Spectral gap of a quantum graph with eight vertices and 15 wires

The wires are AB, AC, AD, AF, AG, BD, BG, DE, DF, EG, EH of length 1; BC, CD, CF, FG of length 3. The Hamiltonian is −d²/dx², with ψ continuous and outgoing slopes that add up to zero at each vertex, so λ₁ = 0. Bound the gap λ₂. Does an extra wire raise it or lower it?

Bounds are rounded outwards (lower ones down, upper ones up). Percentages and ratios come from the printed bounds.

Cutting EH disconnects the graph, so rearrangement compares it only with an interval of the same length 23 (Nicaise): λ₂ ≥ π²/529 ≥ 0.0186.

From above, take ψ linear on each wire, with A = 0, B = 1, C = −8, D = 2, E = 9, F = 0, G = 5, H = 12.

wire | ℓ | ∫ψ′² | ∫ψ | ∫ψ²
AB | 1 | 1 | 1/2 | 1/3
AC | 1 | 64 | −4 | 64/3
AD | 1 | 4 | 1 | 4/3
AF | 1 | 0 | 0 | 0
AG | 1 | 25 | 5/2 | 25/3
BC | 3 | 27 | −21/2 | 57
BD | 1 | 1 | 3/2 | 7/3
BG | 1 | 16 | 3 | 31/3
CD | 3 | 100/3 | −9 | 52
CF | 3 | 64/3 | −12 | 64
DE | 1 | 49 | 11/2 | 103/3
DF | 1 | 4 | 1 | 4/3
EG | 1 | 16 | 7 | 151/3
EH | 1 | 9 | 21/2 | 111
FG | 3 | 25/3 | 15/2 | 25
all | 23 | 279 | 9/2 | 439

With its mean removed, λ₂ ≤ 279/(439 − (9/2)²/23) = 25668/40307 ≤ 0.6369.

On all such functions, ∫ψ′² − 0.63∫ψ² has the diagonal (3.95, 2.073, −0.1, 2.863, 2.37, 0.9867, 2.073, 0.79) and the off-diagonals −1.105 for ℓ = 1 and −0.6483 for ℓ = 3. Of its pivots 3.95, 1.76, −0.929, 4.62, 2.11, 1.94, 1.36, 0.015, one is negative, so these functions' gap exceeds 0.63. The rest of a general ψ vanishes at the vertices, adds its energy without a cross term, and costs at least π²/9. By Cauchy–Schwarz, 1/λ₂ ≤ 1/0.63 + 9/π², so λ₂ ≥ 0.4001. Dividing the wires into equal elements, the same two arguments give:

length | nodes | lower | upper | width/upper | time
1 | 16 | 0.502 | 0.530 | 5.3% | 2 ms
1/2 | 39 | 0.5062 | 0.5128 | 1.3% | 4 ms
1/4 | 85 | 0.5071 | 0.5088 | 0.33% | 9 ms
1/8 | 177 | 0.50733 | 0.50775 | 0.083% | 30 ms

On a wire of length ℓ, a solution of energy k² is fixed by its end values, which allows an exact count. The number of levels below k² is Σ⌊kℓ/π⌋ plus the number of negative Gaussian pivots of the vertex matrix with diagonal Σ cot kℓ and off-diagonals −1/sin kℓ.

Here every kℓ is below π, so only the pivots count.

k | pivots, A to H | count
0.71232 | 5.79, 2.43, −2.19, 5.77, 3.07, 2.14, 1.34, 5.0×10⁻⁵ | 1
0.71233 | 5.79, 2.43, −2.19, 5.77, 3.07, 2.14, 1.34, −7.5×10⁻⁵ | 2

The count alone gives 0.507399 ≤ λ₂ ≤ 0.507415, and its lower bound is 27 times the first one.

An extra wire adds both a connection and some length. The same count is repeated for four of the 28 pairs of vertices, starting where the trial ψ differs most.

added | ℓ | trial ψ at its vertices | new λ₂ ≥ | new λ₂ ≤ | change of midpoint
CH | 1 | −8, 12 | 0.59829 | 0.59830 | +18%
CH | 3 | −8, 12 | 0.46928 | 0.46929 | −7.5%
CH | 8 | −8, 12 | 0.13888 | 0.13889 | −73%
AE | 1 | 0, 9 | 0.53292 | 0.53293 | +5.0%
AE | 3 | 0, 9 | 0.46038 | 0.46039 | −9.3%
AE | 8 | 0, 9 | 0.16480 | 0.16481 | −68%
AG | 1 | 0, 5 | 0.52459 | 0.52460 | +3.4%
AG | 3 | 0, 5 | 0.47834 | 0.47835 | −5.7%
AG | 8 | 0, 5 | 0.17157 | 0.17158 | −66%
AB | 1 | 0, 1 | 0.50716 | 0.50717 | −0.05%
AB | 3 | 0, 1 | 0.50384 | 0.50385 | −0.70%
AB | 8 | 0, 1 | 0.17277 | 0.17278 | −66%

Among these, the largest rise is 18%, for CH of length 1, and the largest fall is 73%, for CH of length 8.